Which orbitals need the T2′ condition

Example 1: the molecule CH₂BrNO (SMILES ON=CBr), in the valence orbitals of 6-31G

The molecule CH₂BrNO (SMILES ON=CBr). Its nuclei are fixed at these points, in Å:
O −0.794 2.001 0
N 0.555 1.751 0
C 0.957 0.573 0
Br −0.126 −1.002 0
H5 −0.874 2.966 0
H6 2.018 0.392 0
We keep 24 electrons in 18 localized RHF/6-31G valence orbitals, freeze 34 core electrons and leave out everything beyond the span of the intrinsic atomic orbitals (built on a minimal ANO-RCC basis). Filled in Hartree–Fock: 1 = sp(O), 2 = pz(O), 3 = σ(O–N), 4 = σ(O–H5), 5 = sp(N), 6 = σ(N–C), 7 = πz(N–C), 8 = σ(C–Br), 9 = σ(C–H6), 10 = s(Br), 11 = pz(Br), 12 = p(Br). Empty: 13 = σ*(O–N), 14 = σ*(O–H5), 15 = σ*(N–C), 16 = πz*(N–C), 17 = σ*(C–Br), 18 = σ*(C–H6).

H is the Hamiltonian in these orbitals, defined by its integrals rounded to doubles, and E₀ is its lowest singlet energy, in this finite basis and not the continuum. Energies are in millihartree, measured from the Hartree–Fock energy, rounded to −2740.22181 hartree. Hartree–Fock means the solution that our iterations reach, which need not be the lowest. Bounds are proved, rounding errors included, and other numbers are only computed. The bounds are rounded outwards, and the windows between them come from the printed numbers, as do percentages. A solve can stop short of its optimum, usually by under 0.1 millihartree, so two solves of the same program can differ slightly.

A lower bound L comes from a semidefinite program that writes H − L as a sum of squares, plus terms that vanish at this electron number and spin. The P, Q and G conditions supply the squares O†O in which O is a sum of terms a_p a_q (P), of terms a†_p a†_q (Q), or of terms a†_p a_q and a constant (G). The T2′ condition supplies (C + u)†(C + u) + (C + v)(C + v)†, whose three-body parts cancel. Here C is a sum of cubic terms a†_p a_q a_r, and u and v are sums of single annihilators. We use the doublet part of T2′, in which C has spin ½ and is a sum of terms E_pq a_r, where E_pq = a†_p↑ a_q↑ + a†_p↓ a_q↓. The dual program minimizes the energy over one- and two-electron density matrices that give the vanishing terms a zero mean and no allowed square a negative one. No real state need have these relaxed density matrices. A square's mean is a quadratic form in its coefficients, so each condition says that this form's matrix has no negative eigenvalue. To write it, we normal-order the terms with respect to Hartree–Fock, and count distinct products of spin-orbital operators as orthonormal.

An upper bound comes from a trial state, for which we try two or more choices of orbitals and starting point, suggested by a rough solve with T2′, and keep the most promising. Apart from the bound, we compute the state's second-order perturbation correction, from a random sample of its terms if there are too many to sum.

A selected-CI trial state of about 1.9 million determinants in localized orbitals gives E₀ ≤ −198.8, and second-order perturbation theory would lower its energy by 0.02. P, Q and G give E₀ ≥ −247.0, so the window between the bounds is 48.2 wide.

The whole T2′ matrix has rows for 18³ = 5832 index triples pqr. It gives E₀ ≥ −200.7, a window of 1.9. To see which orbitals it needs, we now allow only the triples with at least two indices in a set A, and let u and v range over all orbitals. Each round tries adding each group of orbitals to A, and keeps the change that gains most. We stop once we have 94% of the whole matrix's gain or 70% of its triples, or when only one group is left. A group's change in occupation is the sum of |occupation − Hartree–Fock occupation| over its orbitals.
group | orbitals | change in occupation in the trial state | in the relaxed density matrices of P, Q and G
filled(O) | 1, 2 | 0.018 | 0.032
σ(O–N) | 3, 13 | 0.081 | 0.099
σ(O–H5) | 4, 14 | 0.046 | 0.058
sp(N) | 5 | 0.017 | 0.034
σ(N–C) | 6, 15 | 0.041 | 0.054
πz(N–C) | 7, 16 | 0.175 | 0.220
σ(C–Br) | 8, 17 | 0.079 | 0.106
σ(C–H6) | 9, 18 | 0.045 | 0.064
filled(Br) | 10–12 | 0.010 | 0.015

Before trying a change, we find the lowest and the fifth-lowest eigenvalue of the enlarged T2′ matrix at the present relaxed density matrices, in thousandths. A negative eigenvalue is a violation, and any above −0.05 is shown as 0. We also find the excess pair energy: how much lower the relaxed density matrices put the mean of H's double excitations ij → ab, from occupied to empty orbitals, than the trial state does. It counts the excitations whose four indices would contain an allowed triple for the first time. We leave it out where it is negligible for every change, and altogether if the relaxed one-electron density matrix, with either none or all of the triples, is far from the trial state's.

Round 1, with A empty.
change | new triples | lowest eigenvalue | fifth | excess pair energy
filled(O) | 200 | 0 | 0 | 2.0
σ(O–N) | 200 | −2.6 | −1.2 | 8.9
σ(O–H5) | 200 | −4.2 | −2.1 | 4.0
sp(N) | 52 | 0 | 0 | 3.2
σ(N–C) | 200 | −3.6 | −1.9 | 10.3
πz(N–C) | 200 | −5.3 | −2.6 | 15.0
σ(C–Br) | 200 | −3.1 | −1.3 | 6.7
σ(C–H6) | 200 | −4.9 | −4.2 | 7.5
filled(Br) | 432 | 0 | 0 | 0.5
Gains (here and below, from the unrounded bounds), largest first: σ(C–H6) 2.0, σ(N–C) 0.89, πz(N–C) 0.82, σ(O–H5) 0.51, σ(O–N) 0.34, σ(C–Br) 0.27, filled(O) 0.01, sp(N) 0.01, filled(Br) 0.01.
We add σ(C–H6), which allows 2³ + 3·2²·16 = 200 triples and gives E₀ ≥ −244.9, a window of 46.1.

Round 2, with A = {9, 18}.
change | new triples | lowest eigenvalue | fifth | excess pair energy
filled(O) | 536 | −3.4 | −1.5 | 2.6
σ(O–N) | 536 | −6.7 | −4.0 | 11.5
σ(O–H5) | 536 | −5.1 | −3.6 | 4.3
sp(N) | 232 | −2.6 | −2.0 | 4.5
σ(N–C) | 536 | −7.8 | −6.2 | 12.7
πz(N–C) | 536 | −8.2 | −6.1 | 14.4
σ(C–Br) | 536 | −8.0 | −6.3 | 9.5
filled(Br) | 900 | −1.7 | −0.9 | 0.8
Gains, largest first: σ(N–C) 5.5, πz(N–C) 5.1, σ(C–Br) 4.8, σ(O–N) 2.7, σ(O–H5) 1.1, sp(N) 1.0, filled(Br) 0.55, filled(O) 0.47.
We add σ(N–C), which allows 4³ + 3·4²·14 = 736 triples and gives E₀ ≥ −239.5, a window of 40.7.

Round 3, with A = {6, 9, 15, 18}.
change | new triples | lowest eigenvalue | fifth | excess pair energy
filled(O) | 776 | −3.9 | −1.7 | 3.3
σ(O–N) | 776 | −6.4 | −5.3 | 12.3
σ(O–H5) | 776 | −7.7 | −4.7 | 5.2
sp(N) | 364 | −3.9 | −2.7 | 5.2
πz(N–C) | 776 | −8.6 | −6.1 | 10.9
σ(C–Br) | 776 | −6.9 | −5.8 | 7.6
filled(Br) | 1224 | −1.5 | −1.1 | 1.2
Gains, largest first: πz(N–C) 7.8, σ(C–Br) 6.5, σ(O–N) 5.7, sp(N) 3.0, σ(O–H5) 2.2, filled(Br) 1.3, filled(O) 1.2.
We add πz(N–C), which allows 6³ + 3·6²·12 = 1512 triples and gives E₀ ≥ −231.7, a window of 32.9.

Round 4, with A = {6, 7, 9, 15, 16, 18}.
change | new triples | lowest eigenvalue | fifth | excess pair energy
filled(O) | 920 | −3.7 | −2.5 | 4.5
σ(O–N) | 920 | −8.2 | −6.2 | 9.9
σ(O–H5) | 920 | −8.2 | −5.0 | 5.0
sp(N) | 448 | −4.2 | −3.0 | 3.7
σ(C–Br) | 920 | −8.8 | −5.9 | 5.6
filled(Br) | 1404 | −1.8 | −1.2 | 1.5
Gains, largest first: σ(O–N) 10.4, σ(C–Br) 9.8, sp(N) 4.7, σ(O–H5) 3.2, filled(O) 3.0, filled(Br) 2.1.
We add σ(O–N), which allows 8³ + 3·8²·10 = 2432 triples and gives E₀ ≥ −221.3, a window of 22.5.

Round 5, with A = {3, 6, 7, 9, 13, 15, 16, 18}.
change | new triples | lowest eigenvalue | fifth | excess pair energy
filled(O) | 968 | −3.0 | −2.0 | 2.1
σ(O–H5) | 968 | −7.1 | −5.3 | 3.3
sp(N) | 484 | −4.2 | −2.6 | 1.0
σ(C–Br) | 968 | −9.3 | −5.4 | 4.0
filled(Br) | 1440 | −1.8 | −1.2 | 1.2
Gains, largest first: σ(C–Br) 10.4, σ(O–H5) 6.3, sp(N) 4.4, filled(O) 3.2, filled(Br) 2.3.
We add σ(C–Br), which allows 10³ + 3·10²·8 = 3400 triples and gives E₀ ≥ −210.9, a window of 12.1.

Round 6, with A = {3, 6–9, 13, 15–18}.
change | new triples | lowest eigenvalue | fifth | excess pair energy
filled(O) | 920 | −2.7 | −1.6 | 1.7
σ(O–H5) | 920 | −6.8 | −4.1 | 2.8
sp(N) | 472 | −1.6 | −1.3 | 0.1
filled(Br) | 1332 | −1.2 | −0.6 | 0.1
Gains, largest first: σ(O–H5) 6.4, filled(O) 2.6, sp(N) 2.3, filled(Br) 1.5.
We add σ(O–H5), which allows 12³ + 3·12²·6 = 4320 triples and gives E₀ ≥ −204.4, a window of 5.6.

So 74% of the triples gain 42.6 of the possible 46.3, or 92%.

Example 2: the cation C₃H₆NO⁺ (SMILES CCN=C=[OH+]) with its C2–N bond stretched to 2.15 Å, in the valence orbitals of 6-31G

The definitions and methods carry over from above, with every symbol now referring to this example.

The cation C₃H₆NO⁺ (SMILES CCN=C=[OH+], with its heavy atoms numbered from the left), with its C2–N bond stretched from 1.40 to 2.15 Å. Its nuclei are fixed at these points, in Å:
C1 0.003 −0.607 −2.473
C2 0.014 0.704 −1.698
N −0.025 0.373 0.426
C4 −0.029 0.001 1.518
O 0.105 −0.328 2.69
H6 −0.9 −1.176 −2.271
H7 0.87 −1.214 −2.226
H8 0.035 −0.38 −3.534
H9 −0.859 1.317 −1.941
H10 0.917 1.285 −1.911
H11 −0.655 −0.411 3.295
We keep 28 electrons in 26 localized RHF/6-31G valence orbitals, freeze 10 core electrons and leave out everything beyond the span of the intrinsic atomic orbitals (built on a minimal ANO-RCC basis). Filled in Hartree–Fock: 1 = σ(C1–C2), 2 = σ(C1–H6), 3 = σ(C1–H7), 4 = σ(C1–H8), 5 = σ(C2–H9), 6 = σ(C2–H10), 7 = sp(N), 8 = σ(N–C4), 9 = π(N–C4), 10 = π′(N–C4), 11 = σ(C4–O), 12 = sp(O), 13 = p(O), 14 = σ(O–H11). Empty: 15 = σ*(C1–C2), 16 = σ*(C1–H6), 17 = σ*(C1–H7), 18 = σ*(C1–H8), 19 = p(C2), 20 = σ*(C2–H9), 21 = σ*(C2–H10), 22 = σ*(N–C4), 23 = π*(N–C4), 24 = π*′(N–C4), 25 = σ*(C4–O), 26 = σ*(O–H11).

Energies are in millihartree, measured from the Hartree–Fock energy, rounded to −245.93791 hartree.

A selected-CI trial state of about 500,000 determinants in localized orbitals gives E₀ ≤ −329.4, and second-order perturbation theory would lower its energy by 2.5. P, Q and G give E₀ ≥ −437.6, so the window between the bounds is 108.2 wide.

The whole T2′ matrix has rows for 26³ = 17576 index triples pqr. It gives E₀ ≥ −335.7, a window of 6.3. To see which orbitals it needs, we now allow only the triples with at least two indices in a set A, and let u and v range over all orbitals. Each round tries adding each group of orbitals to A, and also loosening the rule so that a triple needs one index fewer in A, and keeps the change that gains most per new triple.
group | orbitals | change in occupation in the trial state | in the relaxed density matrices of P, Q and G
σ(C1–C2) | 1, 15 | 0.054 | 0.084
C1–H bonds | 2–4, 16–18 | 0.133 | 0.196
C2–H bonds | 5, 6, 20, 21 | 0.094 | 0.142
sp(N) | 7 | 0.027 | 0.057
σ(N–C4) | 8, 22 | 0.035 | 0.048
π(N–C4) | 9, 10, 23, 24 | 0.259 | 0.336
σ(C4–O) | 11, 25 | 0.042 | 0.060
sp(O) | 12 | 0.010 | 0.024
p(O) | 13 | 0.014 | 0.036
σ(O–H11) | 14, 26 | 0.039 | 0.056
p(C2) | 19 | 0.035 | 0.121

We start with π(N–C4), where the trial state changes the occupations most. That allows 4³ + 3·4²·22 = 1120 triples and gives E₀ ≥ −431.1, a window of 101.7.

Round 1, with A = {9, 10, 23, 24}.
change | new triples | lowest eigenvalue | fifth | excess pair energy
σ(C1–C2) | 1256 | −8.8 | −6.7 | 12.7
C1–H bonds | 4680 | −24.6 | −20.0 | 26.5
C2–H bonds | 2848 | −17.1 | −14.9 | 18.5
sp(N) | 580 | −6.6 | −4.7 | 6.2
σ(N–C4) | 1256 | −7.6 | −4.7 | 6.1
σ(C4–O) | 1256 | −8.4 | −6.1 | 10.3
sp(O) | 580 | −4.7 | −3.5 | 4.1
p(O) | 580 | −6.7 | −5.0 | 5.5
σ(O–H11) | 1256 | −9.9 | −6.7 | 7.7
p(C2) | 580 | −11.9 | −4.0 | 8.6
looser rule | 5808 | −31.3 | −16.0 | 10.6
Gains (here and below, from the unrounded bounds), largest first: looser rule 22.3, C1–H bonds 18.5, C2–H bonds 11.2, σ(C4–O) 8.8, σ(N–C4) 7.3, σ(O–H11) 6.2, p(O) 4.9, sp(N) 3.8, p(C2) 3.4, σ(C1–C2) 2.8, sp(O) 2.8.
We add p(O), which allows 5³ + 3·5²·21 = 1700 triples and gives E₀ ≥ −426.2, a window of 96.8.

Round 2, with A = {9, 10, 13, 23, 24}.
change | new triples | lowest eigenvalue | fifth | excess pair energy
σ(C1–C2) | 1436 | −9.4 | −6.8 | 12.8
C1–H bonds | 5076 | −25.0 | −20.8 | 26.4
C2–H bonds | 3160 | −17.6 | −15.4 | 18.5
sp(N) | 676 | −6.8 | −4.8 | 5.8
σ(N–C4) | 1436 | −7.8 | −5.0 | 5.5
σ(C4–O) | 1436 | −7.4 | −5.0 | 7.2
sp(O) | 676 | −4.1 | −2.6 | 3.6
σ(O–H11) | 1436 | −10.2 | −6.2 | 6.1
p(C2) | 676 | −11.4 | −4.7 | 8.4
looser rule | 6615 | −31.1 | −15.8 | 6.4
Gains, largest first: looser rule 22.1, C1–H bonds 18.7, C2–H bonds 11.4, σ(N–C4) 8.1, σ(C4–O) 7.5, σ(O–H11) 6.3, sp(N) 4.8, p(C2) 4.0, σ(C1–C2) 3.1, sp(O) 2.5.
We add sp(N), which allows 6³ + 3·6²·20 = 2376 triples and gives E₀ ≥ −421.4, a window of 92.0.

Round 3, with A = {7, 9, 10, 13, 23, 24}.
change | new triples | lowest eigenvalue | fifth | excess pair energy
σ(C1–C2) | 1592 | −10.0 | −8.0 | 12.9
C1–H bonds | 5400 | −25.6 | −21.9 | 26.5
C2–H bonds | 3424 | −19.3 | −16.0 | 18.2
σ(N–C4) | 1592 | −7.3 | −5.5 | 5.9
σ(C4–O) | 1592 | −7.5 | −5.6 | 7.6
sp(O) | 760 | −4.4 | −3.1 | 3.5
σ(O–H11) | 1592 | −10.6 | −6.4 | 6.1
p(C2) | 760 | −8.2 | −5.6 | 6.6
looser rule | 7200 | −28.4 | −20.4 | 8.4
Gains, largest first: looser rule 24.3, C1–H bonds 19.7, C2–H bonds 13.2, σ(N–C4) 11.3, σ(C4–O) 9.2, σ(O–H11) 6.7, σ(C1–C2) 4.2, p(C2) 4.2, sp(O) 3.1.
We add σ(N–C4), which allows 8³ + 3·8²·18 = 3968 triples and gives E₀ ≥ −410.0, a window of 80.6.

Round 4, with A = {7–10, 13, 22–24}.
change | new triples | lowest eigenvalue | fifth | excess pair energy
σ(C1–C2) | 1832 | −10.6 | −7.8 | 12.9
C1–H bonds | 5832 | −26.6 | −22.1 | 26.4
C2–H bonds | 3808 | −19.6 | −16.3 | 17.9
σ(C4–O) | 1832 | −6.7 | −5.3 | 6.7
sp(O) | 892 | −4.7 | −3.4 | 3.6
σ(O–H11) | 1832 | −9.7 | −6.0 | 5.8
p(C2) | 892 | −6.9 | −5.0 | 6.0
looser rule | 7776 | −23.7 | −19.0 | 7.5
Gains, largest first: C1–H bonds 20.0, looser rule 19.1, C2–H bonds 13.4, σ(C4–O) 9.8, σ(O–H11) 7.2, σ(C1–C2) 4.4, sp(O) 3.6, p(C2) 3.6.
We add σ(C4–O), which allows 10³ + 3·10²·16 = 5800 triples and gives E₀ ≥ −400.3, a window of 70.9.

Round 5, with A = {7–11, 13, 22–25}.
change | new triples | lowest eigenvalue | fifth | excess pair energy
σ(C1–C2) | 1976 | −10.6 | −7.8 | 13.0
C1–H bonds | 5976 | −26.6 | −21.8 | 26.2
C2–H bonds | 4000 | −19.4 | −16.3 | 17.8
sp(O) | 976 | −3.3 | −2.4 | 1.4
σ(O–H11) | 1976 | −7.6 | −4.3 | 3.2
p(C2) | 976 | −6.1 | −4.7 | 5.8
looser rule | 7680 | −21.6 | −16.7 | 4.8
Gains, largest first: C1–H bonds 20.1, looser rule 15.3, C2–H bonds 13.3, σ(O–H11) 8.1, σ(C1–C2) 4.6, sp(O) 3.9, p(C2) 3.3.
We add σ(O–H11), which allows 12³ + 3·12²·14 = 7776 triples and gives E₀ ≥ −392.2, a window of 62.8.

Round 6, with A = {7–11, 13, 14, 22–26}.
change | new triples | lowest eigenvalue | fifth | excess pair energy
σ(C1–C2) | 2024 | −9.9 | −7.6 | 13.0
C1–H bonds | 5832 | −26.4 | −21.3 | 26.1
C2–H bonds | 4000 | −18.6 | −16.0 | 17.7
sp(O) | 1012 | −3.0 | −2.0 | 0.1
p(C2) | 1012 | −5.8 | −4.3 | 5.6
looser rule | 7056 | −18.9 | −14.0 | 3.4
Gains, largest first: C1–H bonds 20.1, C2–H bonds 13.2, looser rule 9.4, σ(C1–C2) 4.6, sp(O) 3.3, p(C2) 2.9.
We add C1–H bonds, which allows 18³ + 3·18²·8 = 13608 triples and gives E₀ ≥ −372.0, a window of 42.6.

So 77% of the triples gain 65.6 of the possible 101.9, or 64%.

Example 3: methoxyamine with its C–O bond stretched to 2.45 Å, in the valence orbitals of 6-31G

The definitions and methods carry over from above, with every symbol now referring to this example.

Methoxyamine (CH₅NO, SMILES CON), with its C–O bond stretched from 1.41 to 2.45 Å. Its nuclei are fixed at these points, in Å:
C 0.574 −1.748 0
O −0.758 0.309 0
N 0.098 1.457 0
H4 −0.152 −2.558 0
H5 1.204 −1.809 −0.892
H6 1.204 −1.809 0.892
H7 −0.158 1.998 −0.824
H8 −0.158 1.998 0.824
We keep 20 electrons in 17 localized RHF/6-31G valence orbitals, freeze 6 core electrons and leave out everything beyond the span of the intrinsic atomic orbitals (built on a minimal ANO-RCC basis). Filled in Hartree–Fock: 1 = σ(C–O), 2 = σ(C–H4), 3 = σ(C–H5), 4 = σ(C–H6), 5 = s(O), 6 = p(O), 7 = σ(O–N), 8 = sp(N), 9 = σ(N–H7), 10 = σ(N–H8). Empty: 11 = σ*(C–O), 12 = σ*(C–H4), 13 = σ*(C–H5), 14 = σ*(C–H6), 15 = σ*(O–N), 16 = σ*(N–H7), 17 = σ*(N–H8).

Energies are in millihartree, measured from the Hartree–Fock energy, rounded to −169.76488 hartree.

A selected-CI trial state of about 1 million determinants in natural orbitals gives E₀ ≤ −251.5, and second-order perturbation theory would lower its energy by 0.04. P, Q and G give E₀ ≥ −304.0, so the window between the bounds is 52.5 wide.

The whole T2′ matrix has rows for 17³ = 4913 index triples pqr. It gives E₀ ≥ −253.6, a window of 2.1. To see which orbitals it needs, we now allow only the triples with at least one index in a set A, and let u and v range over all orbitals. Each round tries adding each group of orbitals to A, and keeps the change that gains most per new triple. Where two tries are the same up to symmetry, we may solve just one.
group | orbitals | change in occupation in the trial state | in the relaxed density matrices of P, Q and G
σ(C–O) | 1, 11 | 0.744 | 0.747
σ(C–H4) | 2, 12 | 0.052 | 0.069
σ(C–H5) | 3, 13 | 0.053 | 0.071
σ(C–H6) | 4, 14 | 0.053 | 0.071
s(O) | 5 | 0.018 | 0.021
p(O) | 6 | 0.002 | 0.011
σ(O–N) | 7, 15 | 0.111 | 0.135
sp(N) | 8 | 0.072 | 0.103
σ(N–H7) | 9, 16 | 0.051 | 0.069
σ(N–H8) | 10, 17 | 0.051 | 0.069

Round 1, with A empty.
change | new triples | lowest eigenvalue | fifth | excess pair energy
σ(C–O) | 1538 | −27.0 | −14.8 | 14.6
σ(C–H4) | 1538 | −19.1 | −12.5 | 11.6
σ(C–H5) | 1538 | −16.6 | −12.5 | 11.5
σ(C–H6) | 1538 | −16.6 | −12.5 | 11.5
s(O) | 817 | −2.1 | −1.2 | 1.7
p(O) | 817 | −3.4 | −2.3 | 2.3
σ(O–N) | 1538 | −21.1 | −12.9 | 16.2
sp(N) | 817 | −7.7 | −4.2 | 8.3
σ(N–H7) | 1538 | −16.3 | −11.1 | 12.3
σ(N–H8) | 1538 | −16.3 | −11.1 | 12.3
Gains (here and below, from the unrounded bounds), largest first: σ(O–N) 12.7, σ(C–H4) 11.2, σ(C–H5) 11.2, σ(C–H6) 11.2, σ(C–O) 10.8, σ(N–H7) 10.4, σ(N–H8) 10.4, sp(N) 3.0, s(O) 0.93, p(O) 0.70.
We add σ(O–N), which allows 17³ − 15³ = 1538 triples and gives E₀ ≥ −291.3, a window of 39.8.

Round 2, with A = {7, 15}.
change | new triples | lowest eigenvalue | fifth | excess pair energy
σ(C–O) | 1178 | −22.2 | −12.0 | 9.2
σ(C–H4) | 1178 | −17.6 | −12.2 | 11.3
σ(C–H5) | 1178 | −16.6 | −12.2 | 11.3
σ(C–H6) | 1178 | −16.6 | −12.2 | 11.3
s(O) | 631 | −2.0 | −1.0 | 0.7
p(O) | 631 | −1.7 | −1.2 | 0.7
sp(N) | 631 | −8.1 | −4.8 | 2.8
σ(N–H7) | 1178 | −12.3 | −7.6 | 4.2
σ(N–H8) | 1178 | −12.3 | −7.6 | 4.2
Gains, largest first: σ(C–O) 11.4, σ(C–H4) 11.2, σ(C–H5) 11.1, σ(C–H6) 11.1, σ(N–H7) 8.9, σ(N–H8) 8.9, sp(N) 5.8, s(O) 2.0, p(O) 0.91.
We add σ(C–O), which allows 17³ − 13³ = 2716 triples and gives E₀ ≥ −279.9, a window of 28.4.

Round 3, with A = {1, 7, 11, 15}.
change | new triples | lowest eigenvalue | fifth | excess pair energy
σ(C–H4) | 866 | −15.3 | −9.9 | 5.0
σ(C–H5) | 866 | −14.6 | −9.9 | 4.9
σ(C–H6) | 866 | −14.6 | −9.9 | 4.9
s(O) | 469 | −0.7 | −0.4 | 0.1
p(O) | 469 | −1.5 | −1.1 | 0.1
sp(N) | 469 | −6.1 | −3.6 | 1.7
σ(N–H7) | 866 | −10.4 | −5.6 | 3.0
σ(N–H8) | 866 | −10.3 | −5.6 | 3.0
Gains, largest first: σ(C–H4) 11.0, σ(C–H5) 11.0, σ(C–H6) 11.0, σ(N–H7) 7.6, σ(N–H8) 7.6, sp(N) 4.7, p(O) 0.92, s(O) 0.75.
We add σ(C–H4), which allows 17³ − 11³ = 3582 triples and gives E₀ ≥ −268.9, a window of 17.4.

So 73% of the triples gain 35.1 of the possible 50.4, or 70%.